Diffusion coefficient of a generalized exclusion process with up to 3 particles a site

Each site of an infinite chain holds 0 to 3 particles. Strings of adjacent sites change at these rates:
10 ⇌ 01: 4 both ways
11 ⇌ 02: 2 forward, 1 back
12 ⇌ 03: 1/2 forward, 1 back
20 ⇌ 11: 1 forward, 2 back
21 ⇌ 12: 4 both ways
22 ⇌ 13: 1/4 forward, 1 back
30 ⇌ 21: 1 forward, 1/2 back
31 ⇌ 22: 1 forward, 1/4 back
32 ⇌ 23: 3 both ways
In equilibrium the sites are independent, and 0, 1, 2, 3 have probabilities 1/19, 2/19, 8/19, 8/19. Particles are conserved, so there is no gap: if nothing else is conserved, hydrodynamics predicts that a wave of small wave number k relaxes at the rate Dk². Bound the Green–Kubo coefficient D.

Bounds are rounded outwards (lower ones down, upper ones up). Percentages come from the printed bounds, and the one after “at least” is rounded down.

The density is 42/19, and the particle number's variance per site is χ = 250/361. By the Varadhan–Spohn formula, Dχ is the infimum of ΣPc(d + δG)². The sum is over the forward moves, of probability P, rate c and particle displacement d, and δG is the change in any weighted count G of local patterns. G = 0 gives Dχ ≤ (2/361)(4) + (4/361)(2) + (16/361)(1/2) + (8/361) + (16/361)(4) + (64/361)(1/4) + (8/361) + (16/361) + (64/361)(3) = 328/361, so D ≤ 164/125.

Upper bounds. Let N count a pattern, with * for any site. Scaling one count optimally removes b²/A, where b = ΣPc·d·δG and A = ΣPc·δG². For G = N(23) − N(32), the flux Pc, in units of 1/130321, splits by (d, δG) as (1, −1): 10496, (1, 0): 69192, (1, 1): 32896, (1, 2): 5824. The distinct gains from a pattern of up to 2 sites that contains no 0, alone or less its mirror image:
G | b | A | D ≤
N(12) | 808/6859 | 0.2439 | 1.230
N(13) | −640/6859 | 0.2399 | 1.260
N(23) | 896/6859 | 0.4155 | 1.253
N(12) − N(21) | 1616/6859 | 0.4912 | 1.149
N(13) − N(31) | −1280/6859 | 0.4533 | 1.202
N(23) − N(32) | 1792/6859 | 0.5117 | 1.120
Together, N(23) − N(32), N(13) − N(31) and N(12) − N(21) have A = [[0.5117,−0.4155,0.4223], [−0.4155,0.4533,−0.4179], [0.4223,−0.4179,0.4912]] and b = (1792/6859, −1280/6859, 1616/6859). The weights −A⁻¹b = (−0.573, −0.471, −0.388) remove b·A⁻¹b, and give D ≤ 1.091.

Lower bounds. Take other reversible rates a, of either sign, on the same moves, such that forward minus backward rates in a window equal h(window less its last site) − h(window less its first). Then ΣPa·δG = 0 for every G, and Cauchy–Schwarz gives Dχ ≥ (ΣPad)²/Σ(Pa²/c).
With each rule padded to 2 sites, take a = 2 for 10→01, 2 for 11→02, 3 for 12→03, 1 for 20→11, 2 for 21→12, 1 for 22→13, 6 for 30→21, 4 for 31→22, 5 for 32→23. Then h = 2[1] + [2] + 6[3], where brackets test a pattern. So Dχ ≥ (596/361)²/(4966/1083), and D ≥ 0.8583.

Optimizing over all patterns, or all such rates, within a window:
sites | independent choices of a | D ≥ | D ≤ | seconds
2 | 3 | 0.8595 | 1.091 | <0.01
3 | 3 | 0.8595 | 1.046 | 0.05
4 | 24 | 0.9745 | 1.034 | 0.9
5 | 78 | 0.9835 | – | 1

So 0.9835 ≤ D ≤ 1.034, a width of 4.9% of the upper bound. The uncorrelated estimate G = 0 is too high by at least 26%. With the same rates at other densities (a on 4 sites, G on 3):
density | bound from G = 0 | D ≥ | D ≤
330/971 | 1.609 | 1.405 | 1.438
90/77 | 1.007 | 0.7075 | 0.7400
798/295 | 2.204 | 2.089 | 2.110
18810/6499 | 2.721 | 2.704 | 2.707